Choosing moments to bound the energy of a 16-site piece of the square lattice in the Hubbard model

The sites, with one orbital each, lie on a square grid:

 1   2   3
     4   5   6   7   8
         9      10  11
        12  13  14
        15  16

The 19 nearest-neighbour bonds are 1–2–3, 4–5–6–7–8, 10–11, 12–13–14, 15–16, 2–4, 3–5, 5–9, 7–10, 8–11, 9–12, 10–14, 12–15 and 13–16. The Hamiltonian is H = −t Σ hᵢⱼ + U Σ nᵢ↑nᵢ↓, where hᵢⱼ = Σσ (c†ᵢσ cⱼσ + h.c.) hops along a bond. Here t = 1 and U = 4, so energies are in units of t.

E₀ is the lowest energy of this finite lattice model with 16 electrons. Which of 11 families of constraints raise a lower bound on it most?

Bounds are rounded outwards (lower ones down, upper ones up), and in the table of candidates, shares between 1.5% and 2% are rounded down. Unless stated otherwise, gaps and percentages come from the printed numbers.

The one-electron levels are ±2.543, ±2.227, ±2.136, ±1.323, ±0.853, ±0.662, ±0.313 and 0 (twice), so 16 free electrons leave an open shell, with two in the two orbitals at 0, at a total of −20.11. With the interaction, the best determinant found, with Sᶻ = 1, gives E₀ ≤ −8.350, and a matrix-product state of bond dimension 200 gives E₀ ≤ −9.616. Their difference, 1.266, serves as the correlation energy.

A ground state makes the matrix ⟨A†B⟩ positive semidefinite for A, B in any list of operators, and has ⟨A†(Σnᵢ − 16)⟩ = 0, so the least ⟨H⟩ under these conditions is a lower bound. The first list has 1, cᵢσ, nᵢ, nᵢ↑nᵢ↓, cᵢ↑cᵢ↓, the spins Sᵢ and their adjoints. Averaging over spin rotations, particle–hole conjugation and the four permutations of the sites that preserve H leaves 285 unknown moments, and the bound is −20.113, which up to rounding is no better than dropping the interaction. No state has the optimal moments found. They make site 2 empty, single and double with probabilities p₀ = 0.000, p₁ = 1.000 and p₂ = 0.000, for which Cauchy–Schwarz limits √(⟨h₁₂⟩² + ⟨h₂₃⟩² + ⟨h₂₄⟩²) to √(8p₁)(√p₀ + √p₂) = 0.00, yet they have √(1.581² + 0.831² + 0.831²) = 1.97.

At site 2 the equations of motion are
  [c₂↑, H] = −c₁↑ − c₃↑ − c₄↑ + 4n₂↓c₂↑,
  [n₂↓c₂↑, H] = 4n₂↓c₂↑ − (n₂↓c₁↑ − S⁻₂c₁↓ + c†₁↓c₂↑c₂↓) − (n₂↓c₃↑ − S⁻₂c₃↓ + c†₃↓c₂↑c₂↓) − (n₂↓c₄↑ − S⁻₂c₄↓ + c†₄↓c₂↑c₂↓).
They suggest some of these 11 candidates, each taken together with adjoints, spin-rotated images and i ↔ j:
- Hubbard operators: nᵢ↓cᵢ↑ on the 16 sites
- bond hops: c†ᵢσ cⱼσ′ on the 19 bonds
- bond pairs: cᵢσ cⱼσ′ on the 19 bonds
- spin-dressed electrons: Sᶻᵢcⱼ↑ + S⁻ᵢcⱼ↓ on the 19 bonds
- pair-dressed holes: c†ⱼ↓cᵢ↑cᵢ↓ on the 19 bonds
- spin twists: Sᵢ×Sⱼ on the 19 bonds
- distant spin dressings: Sᶻᵢcₖ↑ + S⁻ᵢcₖ↓ on the 24 pairs i, k two bonds apart
- distant charge dressings: nᵢcₖ↑ on the 24 pairs i, k two bonds apart
- two-site density matrices: ρ ⪰ 0 on the 19 bonds
- three-site density matrices: ρ ⪰ 0 on the 30 connected triples
- stationarity conditions: ⟨[H, A†B]⟩ = 0, true of any eigenstate, for A and B of the form cᵢ↑ or nᵢ↓cᵢ↑

Each round tries every candidate left. The table gives the share of the remaining gap that it closes, and the best is kept. A row ends when its family is kept, and too large means over 3500 moments. Nothing tried in round 5 reaches 2%, so we stop there. Figures for sets whose bounds aren't printed use unrounded values.

candidate | round 1 | round 2 | round 3 | round 4 | round 5
Hubbard operators | 82%
bond hops | 66% | 0% | 9% | 0.2% | 0.2%
bond pairs | 42% | 0% | 0% | 0% | 0%
spin-dressed electrons | 0% | 54%
pair-dressed holes | 43% | 4% | 1.7% | 1.6% | too large
spin twists | 0% | 0% | 14% | 1% | 0.5%
distant spin dressings | 0% | 37% | 42%
distant charge dressings | 0% | 6% | 3% | 4%
two-site density matrices | 31% | 0% | 0% | <0.1% | <0.1%
three-site density matrices | 60% | 20% | 30% | 0.3% | 1%
stationarity conditions | 0% | 0% | 1% | 0.2% | 0.3%

round | added | moments | largest block | seconds for the kept set | E₀ ≥ | gap/correlation energy
1 | Hubbard operators | 370 | 20 | 0.1 | −11.503 | 149%
2 | spin-dressed electrons | 735 | 40 | 0.4 | −10.485 | 69%
3 | distant spin dressings | 1514 | 63 | 1.9 | −10.123 | 40%
4 | distant charge dressings | 2717 | 86 | 10 | −10.105 | 39%

The spin-dressed electrons work together with the Hubbard operators: they raise the bound by under 0.001 in round 1, but by 1.018 in round 2. Once the Hubbard operators are in, the gain from bond hops falls from 6.895 to under 0.001. Leaving one family out of the final set multiplies its gap by 20 (Hubbard operators), 2.4 (spin-dressed electrons), 1.72 (distant spin dressings) and 1.04 (distant charge dressings).

Here are some uncertified moments of the optima found, beside the symmetry-averaged trial state's. Spin correlations are left out where the energy needn't fix them yet.

moment | round 1 | round 2 | round 4 | trial state
⟨n₁↑n₁↓⟩ | 0.051 | 0.059 | 0.063 | 0.065
⟨n₂↑n₂↓⟩ | 0.112 | 0.110 | 0.116 | 0.115
⟨n₃↑n₃↓⟩ | 0.058 | 0.068 | 0.073 | 0.074
⟨n₅↑n₅↓⟩ | 0.120 | 0.124 | 0.133 | 0.133
⟨n₆↑n₆↓⟩ | 0.080 | 0.090 | 0.097 | 0.098
⟨n₇↑n₇↓⟩ | 0.097 | 0.104 | 0.109 | 0.111
⟨n₈↑n₈↓⟩ | 0.073 | 0.080 | 0.084 | 0.086
⟨h₁₂⟩ | 1.105 | 1.099 | 1.099 | 1.125
⟨h₂₃⟩ | 0.832 | 0.759 | 0.747 | 0.706
⟨h₃₅⟩ | 0.768 | 0.743 | 0.746 | 0.761
⟨h₅₆⟩ | 0.860 | 0.827 | 0.821 | 0.745
⟨h₆₇⟩ | 1.040 | 1.077 | 1.100 | 1.101
⟨h₇₈⟩ | 0.820 | 0.756 | 0.730 | 0.691
⟨h₇,₁₀⟩ | 0.691 | 0.626 | 0.622 | 0.596
⟨S₁·S₂⟩ | – | −0.441 | −0.411 | −0.426
⟨S₂·S₃⟩ | – | −0.278 | −0.197 | −0.209
⟨S₃·S₅⟩ | – | −0.274 | −0.193 | −0.233
⟨S₅·S₆⟩ | – | −0.290 | −0.214 | −0.184
⟨S₆·S₇⟩ | – | −0.432 | −0.380 | −0.390
⟨S₇·S₈⟩ | – | −0.309 | −0.233 | −0.212

With the multipliers checked in interval arithmetic, the families kept give −10.105 ≤ E₀ ≤ −9.616. For other values of U, here is the bracket with the first list and Hubbard operators, and the share of it that one more family closes.

U | −8 | −2 | 1 | 2 | 8 | 16
E₀ ≤ | −69.679 | −29.661 | −16.191 | −13.661 | −5.679 | −3.018
E₀ ≥ | −71.715 | −30.780 | −17.080 | −14.780 | −7.715 | −4.445
bond hops | <0.1% | 0% | 0% | 0% | 0.1% | 0.1%
bond pairs | 0% | 0% | 0% | 0% | 0% | 0%
spin-dressed electrons | 10% | 12% | 30% | 54% | 55% | 58%
pair-dressed holes | 16% | 9% | 3% | 4% | 4% | 2%
spin twists | 0% | 0% | 0% | 0% | 0% | 0%
distant spin dressings | 6% | 22% | 28% | 43% | 28% | 16%
distant charge dressings | 10% | 18% | 10% | 11% | 2% | 1%
two-site density matrices | 0% | 0% | 0% | 0% | 0% | 0%
three-site density matrices | 29% | 14% | 8% | 14% | 29% | 36%
stationarity conditions | 0% | 0% | 0% | 0% | 0% | 0%